Extinction rate of a population with dormancy

Each site of an infinite chain is empty (0) or holds a particle (active, A, or dormant, D). Strings of adjacent sites change as follows:
A → 0 at rate 1
A → D at rate 1.5
D → A at rate 1
A0 → AA and 0A → AA at rate 0.25 each
D → 0 at rate 1.5
A0 → 0A and 0A → A0 at rate 0.25 each
Bound the gap α above the empty state: the supremum of the rates at which the mean particle number decays exponentially from every finite start.

Bounds are rounded outwards (lower ones down, upper ones up). Percentages come from the printed bounds.

Let [w] count the occurrences of a pattern w, with * for any site, and let a prime denote the expected rate of change. Empty sites can be eliminated, as in [A0] = [A] − [AA] − [AD]. Then
[A]′ = −2[A] + [D] − 0.5[AA] − 0.25[AD] − 0.25[DA]
[D]′ = 1.5[A] − 2.5[D]
[AA]′ = 0.5[A] − 6[AA] + 0.75[AD] + 0.75[DA] + [A*A] − 0.5[AAA] + 0.25[AAD] − [ADA] + 0.25[DAA]
[AD]′ = 1.5[AA] − 5.25[AD] + [DD] + 0.5[A*D] − 0.25[AAD] − 0.5[ADD] + 0.25[DAD]
[DA]′ = 1.5[AA] − 5.25[DA] + [DD] + 0.5[D*A] − 0.25[DAA] + 0.25[DAD] − 0.5[DDA]
[DD]′ = 1.5[AD] + 1.5[DA] − 5[DD]

Lower bounds. These equations need not close. It is enough to find a combination F, at least a multiple of the particle number, with F′ ≤ −γF in every finite configuration; then α ≥ γ.
- F = 3[A] + 2[D] has F′ = −3[A] − 2[D] − 1.5[AA] − 0.75[AD] − 0.75[DA]. On the configurations A, D, AA, AD, DA, DD, −F′/F is 1.00, 1.00, 1.25, 1.15, 1.15, 1.00. In general −F′ − F = 1.5[AA] + 0.75[AD] + 0.75[DA] ≥ 0, so α ≥ 1.
- F = 20[A] + 14[D] − 3[AA] − 2[AD] − 2[DA] − [DD] = 17[A] + 13[D] + 2[0A] + [0D] + [A0] has F′ = −20.5[A] − 15[D] + 2[AA] + 1.75[AD] + 1.75[DA] + [DD] − 3[A*A] − [A*D] + 1.5[AAA] − 0.25[AAD] + 3[ADA] + [ADD] − [D*A] − 0.25[DAA] − [DAD] + [DDA]. On the configurations A, D, AA, AD, DA, DD, −F′/F is 1.03, 1.07, 1.05, 1.05, 1.05, 1.07. In general −F′ − 1.02F = 0.72[D] + 1.26[AA] + 0.39[AD] + 0.39[DA] + 0.02[DD] + 0.1[0A0] + 3[A0A] + [A0D] + 1.4[AAA] + 1.15[AAD] + [D0A] + 1.15[DAA] + 0.9[DAD] ≥ 0, so α ≥ 1.02.

Upper bounds. Ending the process once its particles span more than 2 sites only speeds the decay. The shapes A, D, AA, AD, DA, DD then have the generator G = [[−3,1.5,0.5,0,0,0], [1,−2.5,0,0,0,0], [2,0,−6,1.5,1.5,0], [1.5,1,1,−5.5,0,1.5], [1.5,1,1,0,−5.5,1.5], [0,3,0,1,1,−5]]. The vector f = (19, 15, 23, 24, 24, 24) has −Gf = (23, 18.5, 28, 29.5, 29.5, 27) ≤ 1.24f, so α ≤ 1.24. Widths 1, 2, 3, 5, 7 with f optimized give 1.50, 1.23, 1.111, 1.0594, 1.05390 (the last in 2 s).

An F with F′ ≥ −γF likewise gives α ≤ γ. Linear programs over the patterns up to each length, verified in integers, give:
length | α ≥ | α ≤ | seconds
1 | 1.000 | 1.28 | 0.2
2 | 1.0494 | 1.126 | 0.2
3 | 1.05300 | 1.076 | 0.3
4 | 1.05326 | 1.0600 | 0.8
5 | 1.05329 | 1.0553 | 12

So 1.05329 ≤ α ≤ 1.05390, a width of 0.058% of the upper bound. Counts of single sites reach 95% of the upper bound.